Diffusion coefficient of an exclusion process with neighbour-dependent hopping

Each site of an infinite chain is empty (0) or holds a particle (1). Strings of adjacent sites change at these rates:
0100 ⇌ 0010: 4 both ways
0101 ⇌ 0011: 1 both ways
1100 ⇌ 1010: 10 both ways
In equilibrium the sites are independent, and 0, 1 have probabilities 1/3, 2/3. Particles are conserved, so there is no gap: if nothing else is conserved, hydrodynamics predicts that a wave of small wave number k relaxes at the rate Dk². Bound the Green–Kubo coefficient D.

Bounds are rounded outwards (lower ones down, upper ones up). Percentages come from the printed bounds, and the one after “at least” is rounded down.

The density is 2/3, and the particle number's variance per site is χ = 2/9. By the Varadhan–Spohn formula, Dχ is the infimum of ΣPc(d + δG)². The sum is over the forward moves, of probability P, rate c and particle displacement d, and δG is the change in any weighted count G of local patterns. G = 0 gives Dχ ≤ (2/81)(4) + (4/81) + (4/81)(10) = 52/81, so D ≤ 26/9.

Upper bounds. Let N count a pattern, with * for any site. Scaling one count optimally removes b²/A, where b = ΣPc·d·δG and A = ΣPc·δG². For G = N(11), the flux Pc splits by (d, δG) as (1, −1): 40/81, (1, 0): 8/81, (1, 1): 4/81. The best distinct gains from a pattern of up to 4 sites that contains no 0, alone or less its mirror image:
G | b | A | D ≤
N(11) | −4/9 | 44/81 | 1.253
N(1*1) | 4/9 | 604/729 | 1.817
N(111) | −8/27 | 88/243 | 1.798
N(11*1) | 56/729 | 392/2187 | 2.741
N(1111) | −16/81 | 176/729 | 2.162
N(1*11) − N(11*1) | −112/729 | 2768/6561 | 2.638

Lower bounds. Take other reversible rates a, of either sign, on the same moves, such that forward minus backward rates in a window equal h(window less its last site) − h(window less its first). Then ΣPa·δG = 0 for every G, and Cauchy–Schwarz gives Dχ ≥ (ΣPad)²/Σ(Pa²/c).
With each rule padded to 4 sites, take a = 2 for 0100→0010, 1 for 0101→0011, 1 for 1100→1010. Then h = 2[*1*] − [*11] + [1*1] − [11*], where brackets test a pattern. So Dχ ≥ (4/27)²/(32/405), and D ≥ 5/4.

Optimizing over all patterns, or all such rates, within a window:
sites | independent choices of a | D ≥ | D ≤ | seconds
2 | – | – | 1.2526 | <0.01
3 | – | – | 1.2526 | <0.01
4 | 1 | 1.2500 | 1.25138 | <0.01
5 | – | – | 1.25132 | 0.01
6 | 2 | 1.25056 | 1.25123 | 0.03
7 | – | – | 1.25121 | 0.2
8 | 5 | 1.25111 | 1.25120 | 0.6
10 | 14 | 1.25116 | – | 1

So 1.25116 ≤ D ≤ 1.25120, a width of 0.0032% of the upper bound. The uncorrelated estimate G = 0 is too high by at least 130%. With the same rates at other densities (a on 8 sites, G on 7):
density | bound from G = 0 | D ≥ | D ≤
2/11 | 4.315 | 3.217 | 3.218
2/5 | 4.080 | 2.310 | 2.312
6/7 | 1.429 | 0.5265 | 0.5266
18/19 | 0.5596 | 0.1923 | 0.1924